The order of the levels of a potential that changes its power

In the continuum in three dimensions, H = −∇² + V(r) (ħ = 1, mass ½), with V(r) = 4(1 + r²)^(1/4). A level's label starts with its number of radial nodes plus one. In what order do the lowest levels come, and how short a proof does each step have?

Bounds are rounded outwards (lower ones down, upper ones up), and each staircase's heights away from the curve that it bounds, sometimes with an extra margin. Gaps between levels come from the printed numbers.

At a fixed energy ε, the reduced radial function obeys w″ = Qw, with Q = ℓ(ℓ + 1)/r² + (V − ε). By Sturm's theorem its zeros count the sector's levels below ε, and raising Q can only remove zeros. So a staircase above Q can prove that one level is below ε, and a staircase below Q that the next is above. The table lists consecutive levels from a validated integration, with the running number of states, not counting spin. It then gives the uncertified kinetic energy, the gap to the next level, between the middles of their intervals and relative to the lower one's kinetic energy, a separating ε, and the fewest steps found for the two staircases, with at most 60 each and round radii.

level | E between | states | ⟨T⟩ | gap | ε | steps
1s | 6.2128 and 6.2129 | 1 | 0.866 | 131% | 6.8 | 5 + 2
1p | 7.346 and 7.347 | 4 | 1.22 | 62% | 7.7 | 10 + 6
2s | 8.108 and 8.109 | 5 | 1.39 | 14% | 8.21 | 27 + 17
1d | 8.304 and 8.305 | 10 | 1.48 | 41% | 8.5 | 13 + 6
2p | 8.912 and 8.913 | 13 | 1.61 | 14% | 9.07 | 26 + 21
1f | 9.138 and 9.139 | 20 | 1.69 | 23% | 9.3 | 14 + 13
3s | 9.519 and 9.520 | 21 | 1.74 | 7.5% | – | none found
2d | 9.650 and 9.651 | 26 | 1.79 | 13% | 9.81 | 23 + 18
1g | 9.879 and 9.880 | 35 | 1.87 | – | – | –

Two of these pairs of staircases are written out below. On a step of height ±k², let a be k times its length. Then y = w′/w becomes k(y + k tanh a)/(k + y tanh a) for +k², and k(y − k tan a)/(k + y tan a) for −k². w starts at zero, and the last step adds a zero if it's entered with y < −k. A wall is an infinitely high step, which starts w at zero or ends the count. Each row gives the radius where a step ends, its height (proved in interval arithmetic), a, the new y and the zeros so far. The proof itself uses unrounded a and y.

For 1d < 8.5, Q = 6/r² − 8.5 + 4(1 + r²)^(1/4), and a staircase above Q must give at least one zero:
r | height | a | y | zeros
0.63 | wall | – | ∞ | 0
1 | 10.97 | 1.225 | 3.937 | 0
1.3 | 2.26 | 0.4510 | 2.170 | 0
1.55 | 0.18 | 0.1061 | 1.438 | 0
1.85 | −0.56 | 0.2245 | 0.8806 | 0
2.6 | −0.93 | 0.7233 | 0.01615 | 0
2.95 | −0.75 | 0.3031 | −0.2532 | 0
3.3 | −0.52 | 0.2524 | −0.4829 | 0
3.7 | −0.23 | 0.1918 | −0.7161 | 0
4.1 | 0.08 | 0.1131 | −0.9573 | 0
4.8 | 0.62 | 0.5512 | −1.441 | 0
6.4 | 1.83 | 2.164 | 3.298 | 1
∞ | wall | – | – | 1

For 2p > 8.5, Q = 2/r² − 8.5 + 4(1 + r²)^(1/4), and a staircase below Q must give at most one zero:
r | height | a | y | zeros
0.65 | 0.6 | 0.5035 | 1.666 | 0
2.8 | −2.25 | 3.225 | 1.410 | 1
3.4 | −1.35 | 0.6971 | 0.2167 | 1
4 | −0.8 | 0.5367 | −0.2756 | 1
4.8 | −0.26 | 0.4079 | −0.6471 | 1
∞ | 0.44 | – | k ≈ 0.6633 | 1

For 1f < 9.3, Q = 12/r² − 9.3 + 4(1 + r²)^(1/4), and a staircase above Q must give at least one zero:
r | height | a | y | zeros
0.93 | wall | – | ∞ | 0
1.35 | 9.249 | 1.277 | 3.554 | 0
1.65 | 2.47 | 0.4715 | 2.129 | 0
1.9 | 0.664 | 0.2037 | 1.503 | 0
2.15 | −0.114 | 0.08441 | 1.071 | 0
2.4 | −0.544 | 0.1844 | 0.7347 | 0
3.3 | −0.766 | 0.7877 | −0.07842 | 0
3.6 | −0.642 | 0.2404 | −0.2816 | 0
3.9 | −0.484 | 0.2087 | −0.4691 | 0
4.3 | −0.246 | 0.1984 | −0.7024 | 0
4.8 | 0.078 | 0.1396 | −1.019 | 0
5.5 | 0.555 | 0.5215 | −1.922 | 0
7.5 | 1.917 | 2.769 | 1.453 | 1
∞ | wall | – | – | 1

For 3s > 9.3, Q = 4(1 + r²)^(1/4) − 9.3, and a staircase below Q must give at most two zeros:
r | height | a | y | zeros
0.68 | −5.31 | 1.567 | 0.008855 | 0
1.65 | −4.91 | 2.149 | 3.422 | 1
2.05 | −3.75 | 0.7746 | 0.5595 | 1
2.4 | −3.26 | 0.6319 | −0.6213 | 1
3.4 | −2.86 | 1.691 | 3.309 | 2
3.9 | −1.77 | 0.6652 | 0.7676 | 2
4.2 | −1.28 | 0.3394 | 0.2970 | 2
4.5 | −0.99 | 0.2985 | −0.008353 | 2
4.8 | −0.72 | 0.2546 | −0.2297 | 2
5.2 | −0.45 | 0.2683 | −0.4572 | 2
5.6 | −0.1 | 0.1265 | −0.6095 | 2
6.3 | 0.24 | 0.3429 | −0.7599 | 2
∞ | 0.8 | – | k ≈ 0.8944 | 2